A particle in a wavy disc with the harmonics 2, 5 and 6

A hard wall follows (0.8ρ cos t, ρ sin t), with ρ = 1 − 0.15 cos 2t + 0.05 cos 5t − 0.02 cos 6t. Bound the lowest eigenvalue λ of the continuum −∇² inside.

Bounds, including those on the sums u and v, are rounded outwards (lower ones down, upper ones up). Percentages come from the printed bounds.

The area is 0.81016π, so Faber–Krahn gives λ ≥ 7.138. In polar coordinates, these two sums solve −∇²ψ = k²ψ exactly, for k = 2.79 and 2.95:

u = J₀(2.79r) − 0.02 J₁(2.79r) cos θ − 0.75 J₂(2.79r) cos 2θ + 0.18 J₃(2.79r) cos 3θ − 0.25 J₄(2.79r) cos 4θ + 2.8 J₅(2.79r) cos 5θ − 4.6 J₆(2.79r) cos 6θ
v = J₀(2.95r) + 0.08 J₁(2.95r) cos θ − 0.74 J₂(2.95r) cos 2θ + 0.23 J₃(2.95r) cos 3θ − 0.38 J₄(2.95r) cos 4θ + 2 J₅(2.95r) cos 5θ − 2.2 J₆(2.95r) cos 6θ

Along the part of the wall that symmetry doesn't repeat, with each term rounded to four decimals and left out if that gives zero:

t | r, θ | u on the wall | v on the wall
0° | 0.704, 0.0° | 0.2446 − 0.0116 − 0.2586 + 0.0222 − 0.0080 + 0.0181 − 0.0050 = 0.0017 | 0.1798 + 0.0456 − 0.2736 + 0.0325 − 0.0148 + 0.0168 − 0.0033 = −0.0170
15° | 0.720, 18.5° | 0.2194 − 0.0109 − 0.2123 + 0.0133 − 0.0024 − 0.0009 + 0.0020 = 0.0082 | 0.1536 + 0.0429 − 0.2241 + 0.0194 − 0.0044 − 0.0008 + 0.0013 = −0.0121
30° | 0.770, 35.8° | 0.1386 − 0.0091 − 0.0910 − 0.0083 + 0.0088 − 0.0275 + 0.0068 = 0.0183 | 0.0703 + 0.0353 − 0.0953 − 0.0121 + 0.0162 − 0.0254 + 0.0045 = −0.0065
45° | 0.874, 51.3° | −0.0167 − 0.0064 + 0.0719 − 0.0332 + 0.0153 − 0.0112 − 0.0104 = 0.0093 | −0.0859 + 0.0238 + 0.0741 − 0.0478 + 0.0280 − 0.0103 − 0.0068 = −0.0249
60° | 1.030, 65.2° | −0.2146 − 0.0032 + 0.2344 − 0.0496 + 0.0046 + 0.0834 − 0.0356 = 0.0194 | −0.2731 + 0.0109 + 0.2334 − 0.0700 + 0.0083 + 0.0754 − 0.0230 = −0.0381
75° | 1.164, 77.9° | −0.3321 − 0.0010 + 0.3292 − 0.0374 − 0.0276 + 0.1455 + 0.0238 = 0.1004 | −0.3701 + 0.0028 + 0.3148 − 0.0515 − 0.0490 + 0.1299 + 0.0152 = −0.0079
90° | 1.170, 90.0° | −0.3362 + 0.3602 − 0.0423 + 0.0818 = 0.0635 | −0.3730 + 0.3436 − 0.0749 + 0.0521 = −0.0522
105° | 1.068, 102.1° | −0.2536 + 0.0015 + 0.3323 + 0.0326 − 0.0215 − 0.1021 + 0.0152 = 0.0044 | −0.3072 − 0.0047 + 0.3275 + 0.0456 − 0.0386 − 0.0920 + 0.0097 = −0.0597
120° | 0.983, 114.8° | −0.1604 + 0.0036 + 0.2301 + 0.0454 + 0.0040 − 0.0680 − 0.0276 = 0.0271 | −0.2238 − 0.0126 + 0.2318 + 0.0644 + 0.0072 − 0.0617 − 0.0178 = −0.0125
135° | 0.938, 128.7° | −0.1042 + 0.0058 + 0.0759 + 0.0386 + 0.0194 + 0.0154 − 0.0154 = 0.0355 | −0.1708 − 0.0210 + 0.0772 + 0.0551 + 0.0352 + 0.0140 − 0.0100 = −0.0203
150° | 0.844, 144.2° | 0.0257 + 0.0086 − 0.1001 + 0.0103 + 0.0121 + 0.0418 + 0.0115 = 0.0099 | −0.0439 − 0.0324 − 0.1037 + 0.0148 + 0.0222 + 0.0384 + 0.0075 = −0.0971
165° | 0.699, 161.5° | 0.2534 + 0.0110 − 0.2043 − 0.0123 − 0.0021 + 0.0008 + 0.0017 = 0.0482 | 0.1890 − 0.0434 − 0.2163 − 0.0181 − 0.0039 + 0.0007 + 0.0011 = −0.0909
180° | 0.624, 180.0° | 0.3743 + 0.0116 − 0.2188 − 0.0163 − 0.0051 − 0.0103 − 0.0025 = 0.1329 | 0.3163 − 0.0465 − 0.2338 − 0.0241 − 0.0096 − 0.0095 − 0.0016 = −0.0088

A fine grid with a bound on the second derivative proves u ≥ 0.0017 and v ≤ −0.0061 on the whole wall. As v(0) = 1, a nodal domain of v lies inside, so λ ≤ 2.95² = 8.7025. If u were negative somewhere inside, that nodal domain would have the level 2.79², and so by Faber–Krahn an area of at least 0.7429π. For r ≤ 0.3, |Jₘ(x)| ≤ (x/2)ᵐ/m! gives u ≥ J₀(0.837) − 0.077 > 0. The remaining area 0.72016π is too small. So u is positive, and by Barta λ ≥ 2.79² = 7.7841. Linear programs for the coefficients, which must leave a margin for the gaps in the grid, give:

highest order | lower | upper | gap/upper | time
0 | 4.1 | 14.9 | 72% | 0.2 s
1 | 4.2 | 13.1 | 68% | 0.5 s
2 | 7.30 | 9.05 | 19% | 0.5 s
4 | 7.32 | 9.03 | 19% | 0.4 s
7 | 8.01 | 8.39 | 4.5% | 0.5 s
11 | 8.07 | 8.34 | 3.2% | 0.8 s
17 | 8.14 | 8.26 | 1.5% | 1.2 s

The best lower bound, 8.14, beats Faber–Krahn by 14%.